Freezing one spin at a time: a lower bound for an acyclic C₁₂H₁₄ dication in the Hubbard model

The neutral parent is C₁₂H₁₄, with the SMILES [CH2]C=C(C=CC=CC=C)C([CH2])=C. Its 12 carbons, numbered in that order, have one π orbital each, and the 11 bonds are 1–2–…–9, 10–11, 3–10 and 10–12. The Hamiltonian is H = −t Σ hᵢⱼ + U Σ nᵢ↑nᵢ↓, where hᵢⱼ = Σσ (c†ᵢσ cⱼσ + h.c.) hops along a bond. Here t = 1 and U = 4, so energies are in units of t.

We bound E₀, the lowest energy of this finite lattice model with 10 π electrons, from below using only 12×12 matrices.

Bounds are rounded outwards (lower ones down, upper ones up), unless marked “about”. Gaps and percentages come from the printed numbers.

The Hückel levels are ±2.132, ±1.764, ±1.301, ±1.140, ±0.595 and 0 (twice), so 10 free electrons close a shell below a gap of 0.595. Minimizing the one-body part and the interaction separately gives about −13.86. From above, the best determinant found, which breaks spin symmetry with |n↑ − n↓| up to 0.86, gives −6.750 and a Lanczos vector of spin 0 over 627,264 determinants gives E₀ ≤ −8.293, a correlation energy of 1.543.

Every multiplet has a state with five electrons of each spin. Write H = H↑ + H↓, where H↑ has the up spins' one-body terms and half of the interaction. The down electrons don't move in H↑ (a Falicov–Kimball model), so its minimum is found by freezing them on five atoms, raising those by 2, and filling the lowest five levels. H↓ has the same minimum. There are 792 patterns, in 582 symmetry classes, and all were bounded in interval arithmetic in 0.05 s. These are the lowest eight and the highest two. A bond is cut if just one of its ends holds a frozen electron.

frozen on | equivalent patterns | bonds cut | moving electrons there | energy ≥
{1, 7, 9, 11, 12} | 1 | 6 | 0.55 | −4.9250
{1, 5, 9, 11, 12} | 1 | 6 | 0.55 | −4.9071
{1, 3, 9, 11, 12} | 1 | 7 | 0.59 | −4.8870
{5, 7, 9, 11, 12} | 1 | 7 | 0.62 | −4.8196
{1, 5, 7, 11, 12} | 1 | 7 | 0.61 | −4.8168
{3, 7, 9, 11, 12} | 1 | 8 | 0.64 | −4.8059
{3, 5, 9, 11, 12} | 1 | 8 | 0.64 | −4.7921
{1, 3, 7, 11, 12} | 1 | 8 | 0.64 | −4.7895
{2, 3, 4, 8, 10} | 1 | 6 | 0.87 | −3.7256
{2, 4, 6, 8, 10} | 1 | 11 | 0.98 | −3.7028

With {1, 7, 9, 11, 12} frozen, the filled levels are −2.004, −1.389, −0.771, −0.578 and −0.183, and the next is 0.837. Before rounding, the filled levels add up to the table's first energy, so E₀ ≥ 2×(−4.9250) = −9.8500. That closes 72% of the distance from −13.86 to the upper bound and leaves 101% of the correlation energy.

Nothing yet makes the frozen and the moving electrons share one density, as the two spins do at Sᶻ = 0 in any multiplet. Adding Σ wᵢ(nᵢ↑ − nᵢ↓) to H↑ and subtracting it from H↓ leaves H unchanged, and keeps the halves mirror images. A moving electron now pays wᵢ and a frozen one −wᵢ. The table gives mean densities per spin and atom for the pattern above, each rounded on its own, and tuned values of w, with w₁ = 0.

equivalent atoms | frozen | moving | trial state | w
1 | 1 | 0.10 | 0.47 | 0
2 | 0 | 0.72 | 0.46 | 0.11
3 | 0 | 0.45 | 0.42 | 0.11
4 | 0 | 0.64 | 0.43 | 0.07
5 | 0 | 0.46 | 0.41 | 0.07
6 | 0 | 0.67 | 0.43 | 0.1
7 | 1 | 0.16 | 0.41 | 0.08
8 | 0 | 0.79 | 0.46 | 0.12
9 | 1 | 0.11 | 0.46 | −0.02
10 | 0 | 0.72 | 0.37 | 0.17
11, 12 | 1 | 0.09 | 0.34 | −0.06

lowest patterns now | bonds cut | filled levels' sum ≥ | Σw over the pattern | energy ≥
{1, 2, 4, 6, 7} | 5 | −4.0984 | 0.36 | −4.4584
{3, 5, 6, 8, 9} | 6 | −4.0764 | 0.38 | −4.4564
{6, 8, 9, 10, 11} | 5 | −4.1459 | 0.31 | −4.4559
{1, 2, 6, 8, 9} | 4 | −4.1416 | 0.31 | −4.4516
{6, 7, 9, 10, 11} | 5 | −4.1808 | 0.27 | −4.4508
{1, 2, 4, 5, 7} | 5 | −4.1201 | 0.33 | −4.4501

So E₀ ≥ 2×(−4.4584) = −8.9168, and the gap shrinks by 60%, to 40% of the correlation energy. For other U and electron numbers N the same steps give:

U | N | a lowest pattern at w = 0 | bonds cut | E₀ ≥ | with tuned w | E₀ ≤ (determinant)
−4 | 10 | {2, 4, 6, 8, 10} | 11 | −27.406 | −26.878 | −25.130
0.5 | 10 | {1, 7, 9, 11, 12} | 6 | −13.078 | −12.849 | −12.771
2 | 10 | {1, 7, 9, 11, 12} | 6 | −11.303 | −10.566 | −9.554
8 | 10 | {1, 5, 9, 11, 12} | 6 | −8.415 | −7.479 | −4.692
16 | 10 | {1, 8, 9, 11, 12} | 4 | −7.489 | −6.822 | −4.032
4 | 8 | {6, 9, 11, 12} | 5 | −10.617 | −9.752 | −7.832
4 | 12 | {1, 3, 5, 7, 9, 10} | 10 | −7.189 | −7.189 | −5.130